Choosing operators to bound an observable: one C–H σ bond and one Ge–C σ bond of methylgermane with its C–Ge bond stretched to 3.95 Å

Methylgermane (CH₆Ge, SMILES C[GeH3]), with its C–Ge bond stretched from 1.96 to 3.95 Å. Bond lengths in Å: C–H4 1.09. We keep 4 electrons in 4 atom-centred combinations of RHF/def2-SVP orbitals, and freeze the other 40. They are 1 = sp(C→H4), 2 = s(H4), 3 = sp(C→Ge), 4 = sp(Ge→C).

Let a_p and b_p remove an up and a down electron from orbital p, and E_pq = a_p†a_q + b_p†b_q. Then H = Σ h_pq E_pq + ½ Σ (pq|rs) (E_pq E_rs − δ_qr E_ps) is defined by these rounded integrals, with h_pq = h_qp and (pq|rs) = (qp|rs) = (rs|pq). Any others are set to zero. That can drop small repulsion integrals, apart from their mean field, which we add to h. With that and the rounding, this H is only a model of the active space. Energies are in millihartree.
h11 = −1656, h22 = −1362, h33 = −1464, h44 = −825, h12 = −426, h13 = −61, h14 = 1, h23 = 25, h24 = −3, h34 = −24
(11|11) = 800, (11|22) = 499, (11|33) = 553, (11|44) = 165, (22|22) = 802, (22|33) = 348, (22|44) = 140, (33|33) = 558, (33|44) = 190, (44|44) = 382
(12|12) = 16, (13|13) = 54, (23|23) = 7, (34|34) = 5
(11|12) = 8, (11|13) = 6, (11|24) = −2, (11|34) = −18, (22|12) = 28, (22|13) = −2, (22|14) = 2, (22|23) = −29, (22|24) = −7, (22|34) = −3, (33|12) = −11, (33|13) = 18, (33|23) = 12, (33|34) = −9, (44|13) = 8, (44|23) = 5
(12|23) = −4, (13|14) = −5

E₀ is the lowest energy of this finite-basis H for 4 electrons with total spin 0. ⟨H⟩ is linear in the moments γ_pq = ⟨E_pq⟩ and Γ(pq|rs) = ⟨E_pq E_rs⟩ − δ_qr γ_ps, the spin-free one- and two-electron reduced density matrices (RDMs). As H is real, we can take the state to be real, with γ_pq = γ_qp and Γ(pq|rs) = Γ(rs|pq) = Γ(qp|sr). Minimizing ⟨H⟩ over all values of the moments that meet a chosen set of necessary conditions is a semidefinite program, and gives a lower bound (the variational 2-RDM method, or bootstrap).

Our operators are the excitations E_pq, the triplet excitations M_pq = √6 b_p†a_q, the singlet pairs S_pq = b_q a_p + b_p a_q, the triplet pairs T_pq = √6 a_q a_p, the hole pairs S† and T†, and c_p = √2 a_p and c†. The square roots only clear fractions. Averaging a state over all directions of its spin leaves γ and Γ unchanged, so we always do so, for trial states too. Then γ and Γ determine the averages of our operators' products. Normal ordering gives
⟨E_pq†E_rs⟩ = δ_pr γ_qs + Γ(qp|rs)
⟨S_pq†S_rs⟩ = Γ(pr|qs) + Γ(ps|qr)
⟨T_pq†T_rs⟩ = Γ(pr|qs) − Γ(ps|qr)
For holes, add 2δ_pq w_rs + 2δ_rs w_pq − δ_ps w_rq − δ_rq w_ps to each Γ(pq|rs), where w = δ − γ.

The N-representability conditions that we impose are:
- Sum rules, two for the number of electrons and one for the total spin: Σ γ_pp = 4, Σ_r Γ(pq|rr) = 3γ_pq and Σ_r Γ(pr|rq) = 0.
- Box bounds: 0 ≤ γ_pp ≤ 2, 0 ≤ Γ(pp|qq) ≤ 4, and any other γ is within ±1 and Γ within ±2.
- ⟨A†A⟩ ≥ 0 for each single operator A above.
- The square O†O has ⟨O†O⟩ ≥ 0 for every real combination O of the operators in a chosen basis, so that their moment matrix ⟨A†B⟩ is positive semidefinite. It has a block for each type of operator, and the constant 1 counts as type E. Complete blocks give the P (S, T), Q (S†, T†) and G (E, M) conditions.

This H is small enough to diagonalize, so we do that first. To make a trial state, we take the main kets of the exact lowest state, and optimize and round their amplitudes. This trial state, which we don't normalize, gives an upper bound. In its kets, pq creates the singlet pair a_p†b_q† + a_q†b_p†, and pp creates a_p†b_p†.
ψ = 100|12 34⟩ + 92|11 34⟩ + 72|22 34⟩ + 32|11 44⟩ + 32|12 33⟩ + 29|11 33⟩ + 28|12 44⟩ + 26|22 33⟩ + 17|22 44⟩ − 9|11 24⟩ + 6|14 22⟩ + 5|13 24⟩ − 3|24 33⟩
Its energy is U ≈ −4161.614, and its correlation energy, counted from the determinant of its most occupied natural orbitals, is 90. The orbitals hold 1.11, 0.90, 1.01 and 0.99 electrons, each rounded separately. By the gap we mean U minus the lower bound, and by a gain or loss a rise or fall of the lower bound. We also solve with complete blocks beforehand, and use that bound and E₀ to judge our progress and decide when to stop.

We want to bound X = 0.5Γ(33|33) in the lowest state with this number and spin. It is the probability that orbital 3 holds two electrons, and is 0.050 in ψ. That lowest state has ⟨H⟩ ≤ U, so we add that to the conditions, and find the least and the greatest X that they allow. We start from 32 operators, add 3 by a greedy search for the energy's bound, and drop 3 that add little to it. That gives this basis:
Complete blocks: S
Block E: E11, E12, E44
Block M: all but M11
Block T†: all but T12† and T24†

We first find the interval that complete blocks allow, so that we can stop if ours gets nearly as narrow. At each step we look for single operators or groups of up to three that would rule out the solution at either end, and shortlist them by cheap estimates that use ψ. We try each candidate by solving for both ends again, and keep the one that narrows the interval most per operator. Those that we show or work through are picked afterwards: the winner, the best for each end and for the energy, and a sample that favours the better ones. We give each with the lowest eigenvalue that its block would have at each end's solution, and with what it would gain for the energy's own lower bound. The ends are rounded outwards, and their rises and falls follow from the rounded ends. Choices are made before rounding, and ties or very near ties are broken arbitrarily. Gains, losses and computed bounds follow from the rounded gaps, so a very small gain or loss shows as zero. Moments, matrix entries, weights and other diagnostics are each rounded from unrounded values, so they can disagree in the last digits, or show as zero when small. Numbers are computed in floating point unless they are called proved. Proved bounds are also rounded outwards, and the proof rounds U up. By the minimizer we mean the optimal moments, taken near their analytic centre if they aren't unique.

Step 1. Now 0.000 ≤ X ≤ 0.204, and the gap is 16.42. We try 21 candidates, and show 7.
The solution with the greatest X has γ44 = 0.86 (0.99 in ψ) and Γ(11|34) = 0.84 (0.64 in ψ; coefficient −36 in ⟨H⟩, counting every term with this moment). For A = E44, B = E11, C = E21 and D = E34,
⟨A†A⟩ = γ44 + Γ(44|44) = 0.908
⟨A†B⟩ = Γ(11|44) = 1.006, ⟨B†B⟩ = γ11 + Γ(11|11) = 1.51
⟨A†C⟩ = Γ(12|44) = 0.79, ⟨B†C⟩ = Γ(11|12) = 0.50, ⟨C†C⟩ = γ11 + Γ(12|21) = 1.62
⟨A†D⟩ = Γ(34|44) = 0.20, ⟨B†D⟩ = Γ(11|34) = 0.84, ⟨C†D⟩ = Γ(12|34) = 0.67, ⟨D†D⟩ = γ44 + Γ(34|43) = 1.57
So O = A − 0.7B − 0.4C + 0.4D has ⟨O†O⟩ = −0.13, against 0.12 in ψ.
add | eigenvalue at the least X | at the greatest | rise of the least X | fall of the greatest | gain for the energy
E14 | −0.00034 | −0.0043 | 0.000 | 0.003 | 0.17
E21 | −0.045 | −0.012 | 0.002 | 0.012 | 4.00
E21, E34 | −0.049 | −0.078 | 0.003 | 0.051 | 7.30
E24 | −0.00019 | −0.0019 | 0.000 | 0.002 | 0.16
E33, E34 | −0.029 | −0.10 | 0.001 | 0.027 | 3.69
E34 | −0.0022 | −0.017 | 0.000 | 0.010 | 0.81
E43 | −0.0013 | −0.0047 | 0.000 | 0.004 | 0.30
We keep E21 and E34.

Step 2. Now 0.0039 ≤ X ≤ 0.1529, and the gap is 9.12. We try 21 candidates, and show 9.
The solution with the least X has Γ(22|22) = 0.28 (0.32 in ψ) and Γ(12|22) = 0.408 (0.427 in ψ; coefficient 56 in ⟨H⟩). For A = S22† and B = S12†,
⟨A†A⟩ = 4 − 4γ22 + 2Γ(22|22) = 0.980
⟨A†B⟩ = −2γ12 + 2Γ(12|22) = −1.107, ⟨B†B⟩ = 2 − γ11 − γ22 + Γ(11|22) + Γ(12|21) = 1.191
So O = A + 0.9B has ⟨O†O⟩ = −0.048, against 0.0048 in ψ.
add | at the least | at the greatest | rise | fall | energy
1 | −0.0034 | −0.0034 | 0.0007 | 0.0012 | 0.24
E13 | −0.0017 | −0.0014 | 0.0003 | 0.0014 | 0.18
E22, E33 | −0.022 | −0.015 | 0.0033 | 0.0102 | 1.17
E32 | −0.00031 | −0.00034 | 0.0001 | 0.0003 | 0.11
E33 | −0.0071 | −0.0032 | 0.0010 | 0.0009 | 0.32
E43 | −0.0078 | −0.010 | 0.0007 | 0.0077 | 0.81
S12†, S22† | −0.027 | −0.012 | 0.0017 | 0.0016 | 0.44
S12†, S22†, S33† | −0.038 | −0.046 | 0.0037 | 0.0126 | 2.75
T12, T13, T34 | −0.0035 | −0.016 | 0.0000 | 0.0011 | 0.04
We keep E43, which moves an electron from sp(C→Ge) to sp(Ge→C).

Step 3. Now 0.0046 ≤ X ≤ 0.1452, and the gap is 8.31. We try 20 candidates, and show 7.
The solution with the greatest X has γ33 = 1.10 (1.01 in ψ). For A = T12† and B = T34†,
⟨A†A⟩ = 6 − 3γ11 − 3γ22 + Γ(11|22) − Γ(12|21) = 0.008
⟨A†B⟩ = Γ(13|24) − Γ(14|23) = −0.019, ⟨B†B⟩ = 6 − 3γ33 − 3γ44 + Γ(33|44) − Γ(34|43) = 0.010
So O = A + B has ⟨O†O⟩ = −0.020, against 0.015 in ψ.
add | at the least | at the greatest | rise | fall | energy
1 | −0.0046 | −0.0045 | 0.0010 | 0.0030 | 0.74
E14 | −0.000030 | −0.00054 | 0.0000 | 0.0004 | 0.01
E22 | −0.027 | −0.021 | 0.0040 | 0.0099 | 1.93
E31 | −0.0012 | −0.0013 | 0.0002 | 0.0011 | 0.22
E33 | −0.010 | −0.0016 | 0.0004 | 0.0000 | 0.05
S11†, S12†, S33† | −0.017 | −0.042 | 0.0003 | 0.0029 | 0.68
T12† | −0.0079 | −0.019 | 0.0000 | 0.0016 | 0.07
We keep E22, which counts the electrons in s(H4).

Step 4. Now 0.0086 ≤ X ≤ 0.1353, and the gap is 6.38. We try 19 candidates, and show 9.
The solution with the greatest X has Γ(22|22) = 0.300 (0.316 in ψ). For A = E22, B = E12, C = E21 and D = 1,
⟨A†A⟩ = γ22 + Γ(22|22) = 1.20291
⟨A†B⟩ = Γ(12|22) = 0.41965, ⟨B†B⟩ = γ22 + Γ(12|21) = 1.4888
⟨A†C⟩ = γ12 + Γ(12|22) = 1.38335, ⟨B†C⟩ = Γ(12|12) = 0.3870, ⟨C†C⟩ = γ11 + Γ(12|21) = 1.6817
⟨A†D⟩ = γ22 = 0.90284, ⟨B†D⟩ = γ12 = 0.96370, ⟨C†D⟩ = γ12 = 0.96370, ⟨D†D⟩ = 1
So O = A + 0.47B − 0.34C − 1.03D has ⟨O†O⟩ = −0.00073, against 0.0024 in ψ.
add | at the least | at the greatest | rise | fall | energy
1 | −0.0040 | −0.0030 | 0.0028 | 0.0068 | 0.81
E24 | −0.00020 | −0.00031 | 0.0000 | 0.0004 | 0.04
E31 | −0.0026 | −0.0038 | 0.0010 | 0.0051 | 0.56
E31, E32, E42 | −0.011 | −0.020 | 0.0013 | 0.0080 | 0.73
E33 | −0.015 | −0.0075 | 0.0028 | 0.0068 | 0.81
E41 | −0.0020 | −0.00070 | 0.0003 | 0.0008 | 0.13
S12†, S22†, S33† | −0.041 | −0.073 | 0.0044 | 0.0198 | 2.28
T12† | −0.013 | −0.031 | 0.0002 | 0.0043 | 0.27
T24† | −0.00029 | −0.0034 | 0.0000 | 0.0003 | 0.04
We keep the constant.

Step 5. Now 0.0114 ≤ X ≤ 0.1285, and the gap is 5.57. We try 16 candidates, and show 6.
The solution with the greatest X has Γ(13|31) = −0.666 (−0.59 in ψ; coefficient 54 in ⟨H⟩), Γ(13|32) = −0.526 (−0.49 in ψ; coefficient 0 in ⟨H⟩), Γ(13|13) = −0.066 (0.00 in ψ; coefficient 54 in ⟨H⟩), γ11 = 1.10, γ33 = 1.088, Γ(13|23) = −0.046 and Γ(23|32) = −0.422. For O = E13 + 0.8 E23 + 0.2 E31,
⟨O†O⟩ = [γ33 + Γ(13|31)] + 0.64[γ33 + Γ(23|32)] + 0.04[γ11 + Γ(13|31)] + 1.6Γ(13|32) + 0.4Γ(13|13) + 0.32Γ(13|23) = 0.4220 + 0.4262 + 0.0174 − 0.8416 − 0.0264 − 0.0147 = −0.0171, against 0.036 in ψ.
add | at the least | at the greatest | rise | fall | energy
E13 | −0.00074 | −0.00048 | 0.0004 | 0.0006 | 0.03
E13, E23, E31 | −0.0090 | −0.014 | 0.0019 | 0.0062 | 0.68
E14 | −0.000042 | −0.00070 | 0.0000 | 0.0008 | 0.02
E24 | −0.00018 | −0.00028 | 0.0000 | 0.0003 | 0.03
S11†, S12†, S33† | −0.056 | −0.091 | 0.0029 | 0.0176 | 1.81
S12†, S22†, S33† | −0.049 | −0.078 | 0.0032 | 0.0170 | 1.85
We keep S11†, S12† and S33†.

Step 6. Now 0.0143 ≤ X ≤ 0.1109, and the gap is 3.76. We try 21 candidates, and show 7.
The solution with the greatest X has Γ(13|13) = −0.021 (0.001 in ψ; coefficient 54 in ⟨H⟩) and γ33 = 1.07 (1.01 in ψ). For A = S11†, B = S12†, C = S33† and D = S13†,
⟨A†A⟩ = 4 − 4γ11 + 2Γ(11|11) = 0.629
⟨A†B⟩ = −2γ12 + 2Γ(11|12) = −0.8499, ⟨B†B⟩ = 2 − γ11 − γ22 + Γ(11|22) + Γ(12|21) = 1.169
⟨A†C⟩ = 2Γ(13|13) = −0.042, ⟨B†C⟩ = 2Γ(13|23) = 0.001, ⟨C†C⟩ = 4 − 4γ33 + 2Γ(33|33) = 0.17
⟨A†D⟩ = −2γ13 + 2Γ(11|13) = −0.062, ⟨B†D⟩ = −γ23 + Γ(11|23) + Γ(12|31) = 0.023, ⟨C†D⟩ = −2γ13 + 2Γ(13|33) = −0.080, ⟨D†D⟩ = 2 − γ11 − γ33 + Γ(11|33) + Γ(13|31) = 0.32
So O = A + 0.7B + 0.3C + 0.2D has ⟨O†O⟩ = −0.013, against 0.021 in ψ.
add | at the least | at the greatest | rise | fall | energy
E13 | −0.00080 | −0.00083 | 0.0011 | 0.0015 | 0.21
E31 | −0.0014 | −0.0013 | 0.0010 | 0.0023 | 0.25
E32 | −0.00065 | −0.00053 | 0.0007 | 0.0014 | 0.16
S13† | −0.0085 | −0.0091 | 0.0012 | 0.0030 | 0.34
S13†, S44† | −0.0095 | −0.020 | 0.0013 | 0.0031 | 0.35
S34† | −0.00032 | −0.0083 | 0.0000 | 0.0006 | 0.01
S44† | −0.0069 | −0.0044 | 0.0000 | 0.0001 | 0.00
We keep S13†, which puts a singlet pair into sp(C→H4) and sp(C→Ge).

Step 7. Now 0.0155 ≤ X ≤ 0.1079, and the gap is 3.42. We try 23 candidates, and show 7.
The solution with the greatest X has γ33 = 1.07 (1.01 in ψ) and Γ(14|23) = 0.05 (0.00 in ψ; coefficient 0 in ⟨H⟩). For A = T12† and B = T34†,
⟨A†A⟩ = 6 − 3γ11 − 3γ22 + Γ(11|22) − Γ(12|21) = 0.001
⟨A†B⟩ = Γ(13|24) − Γ(14|23) = −0.014, ⟨B†B⟩ = 6 − 3γ33 − 3γ44 + Γ(33|44) − Γ(34|43) = 0.010
So O = A + 0.7B has ⟨O†O⟩ = −0.014, against 0.0086 in ψ.
add | at the least | at the greatest | rise | fall | energy
E13 | −0.00077 | −0.00081 | 0.0011 | 0.0015 | 0.20
E13, E41 | −0.0012 | −0.0013 | 0.0014 | 0.0025 | 0.28
E24 | −0.00015 | −0.00037 | 0.0001 | 0.0006 | 0.04
E31, E41, E42 | −0.0016 | −0.0074 | 0.0007 | 0.0034 | 0.20
E42 | −0.00058 | −0.00052 | 0.0004 | 0.0009 | 0.09
S23† | −0.0014 | −0.0037 | 0.0001 | 0.0005 | 0.02
T12† | −0.010 | −0.013 | 0.0001 | 0.0003 | 0.02
We keep E13, which moves an electron from sp(C→Ge) to sp(C→H4).

Step 8. Now 0.0166 ≤ X ≤ 0.1064, and the gap is 3.22. We try 23 candidates, and show 8.
The solution with the least X has γ34 = 0.47 (0.57 in ψ; coefficient −48 in ⟨H⟩). For A = E13, B = E24, C = E14 and D = E23,
⟨A†A⟩ = γ33 + Γ(13|31) = 0.347
⟨A†B⟩ = Γ(13|42) = −0.243, ⟨B†B⟩ = γ44 + Γ(24|42) = 0.489
⟨A†C⟩ = γ34 + Γ(13|41) = 0.187, ⟨B†C⟩ = Γ(14|42) = −0.512, ⟨C†C⟩ = γ44 + Γ(14|41) = 0.546
⟨A†D⟩ = Γ(13|32) = −0.460, ⟨B†D⟩ = γ34 + Γ(23|42) = 0.283, ⟨C†D⟩ = Γ(14|32) = −0.228, ⟨D†D⟩ = γ33 + Γ(23|32) = 0.622
So O = A + B + 0.8C + 0.6D has ⟨O†O⟩ = −0.028, against 0.040 in ψ.
add | at the least | at the greatest | rise | fall | energy
E14, E23, E24 | −0.010 | −0.016 | 0.0013 | 0.0049 | 0.39
E14, E24 | −0.0044 | −0.0056 | 0.0005 | 0.0008 | 0.08
E14, E24, E31 | −0.0087 | −0.0072 | 0.0014 | 0.0031 | 0.30
E31 | −0.00065 | −0.00061 | 0.0006 | 0.0015 | 0.13
E31, E32 | −0.0043 | −0.0055 | 0.0010 | 0.0026 | 0.21
E32 | −0.00046 | −0.00036 | 0.0005 | 0.0012 | 0.11
E42 | −0.00039 | −0.00041 | 0.0003 | 0.0008 | 0.08
S22† | −0.00083 | −0.0013 | 0.0001 | 0.0003 | 0.02
We keep E14, E23 and E24.

Step 9. Now 0.0179 ≤ X ≤ 0.1015, and the gap is 2.825. We try 19 candidates, and show 10.
The solution with the least X has γ44 = 1.03 (0.99 in ψ). For A = S44†, B = S33† and C = S13†,
⟨A†A⟩ = 4 − 4γ44 + 2Γ(44|44) = 0.0688
⟨A†B⟩ = 2Γ(34|34) = 0.1144, ⟨B†B⟩ = 4 − 4γ33 + 2Γ(33|33) = 0.1960
⟨A†C⟩ = 2Γ(14|34) = −0.003, ⟨B†C⟩ = −2γ13 + 2Γ(13|33) = −0.071, ⟨C†C⟩ = 2 − γ11 − γ33 + Γ(11|33) + Γ(13|31) = 0.38
So O = A − 0.6B − 0.1C has ⟨O†O⟩ = −0.0020, against 0.045 in ψ.
add | at the least | at the greatest | rise | fall | energy
E31 | −0.0048 | −0.0019 | 0.0009 | 0.0018 | 0.177
E31, E32 | −0.0062 | −0.0057 | 0.0020 | 0.0046 | 0.421
E31, E41 | −0.0088 | −0.0033 | 0.0014 | 0.0026 | 0.271
E32 | −0.0057 | −0.0022 | 0.0011 | 0.0018 | 0.199
E32, E42 | −0.0087 | −0.0037 | 0.0015 | 0.0025 | 0.278
E41 | −0.0038 | −0.0010 | 0.0007 | 0.0015 | 0.156
E42 | −0.0034 | −0.00058 | 0.0006 | 0.0012 | 0.138
S22†, S34†, S44† | −0.019 | −0.0091 | 0.0009 | 0.0011 | 0.135
S24† | −0.00025 | −0.00020 | 0.0000 | 0.0001 | 0.016
S44† | −0.0040 | −0.00014 | 0.0003 | 0.0000 | 0.005
We keep E31 and E32.

Step 10. Now 0.0199 ≤ X ≤ 0.0969, and the gap is 2.404. We try 15 candidates, and show 7.
The solution with the greatest X has Γ(14|23) = 0.065 (0.00 in ψ; coefficient 0 in ⟨H⟩), Γ(33|44) = 0.865 (0.91 in ψ), Γ(11|22) = 0.590, Γ(12|21) = 0.582, Γ(13|24) = 0.044 and Γ(34|43) = 0.862. For O = T34 + 0.9 T12,
⟨O†O⟩ = [Γ(33|44) − Γ(34|43)] + 0.81[Γ(11|22) − Γ(12|21)] + 1.8[Γ(13|24) − Γ(14|23)] = 0.003 + 0.006 − 0.038 = −0.029, against 0.012 in ψ.
add | at the least | at the greatest | rise | fall | energy
E41 | −0.0048 | −0.0066 | 0.0005 | 0.0017 | 0.123
E41, E42 | −0.0075 | −0.0080 | 0.0011 | 0.0036 | 0.282
E42 | −0.0031 | −0.0076 | 0.0004 | 0.0021 | 0.142
S14† | −0.000008 | −0.00012 | 0.0000 | 0.0000 | 0.000
S23† | −0.000014 | −0.000008 | 0.0000 | 0.0000 | 0.000
S34†, S44† | −0.0050 | −0.013 | 0.0000 | 0.0001 | 0.010
T12, T34 | −0.015 | −0.015 | 0.0002 | 0.0008 | 0.063
We keep E42, which moves an electron from s(H4) to sp(Ge→C).

We have added 16 operators. We stop here to keep the program small. A greedy search for the energy's bound, in which we allow larger groups, would have added the constant, E13, E14, E21, E22, E23, E24, E31, E32, E34, E41, E42, E43, S12†, S22† and S33† instead.
basis | least X | greatest X | energy's gap
chosen for X | 0.020 | 0.095 | 2.262
chosen for the energy | 0.020 | 0.096 | 2.264
complete | 0.022 | 0.088 | 1.812

For a proof, we bound H + fX from below with our basis, where 1/|f| is about the multiplier of the energy condition at each end. The certificates, rounded to rational numbers and verified in exact arithmetic, prove that in every state with this number and spin:
⟨H⟩ + 190X ≥ −4157.75, so ⟨H⟩ ≤ −4161.61 gives X ≥ 0.020.
⟨H⟩ − 91X ≥ −4170.24, so ⟨H⟩ ≤ −4161.61 gives X ≤ 0.095.
So we have proved 0.020 ≤ X ≤ 0.095 in the lowest state of this H with this number and spin. The exact state from our earlier diagonalization has X ≈ 0.051.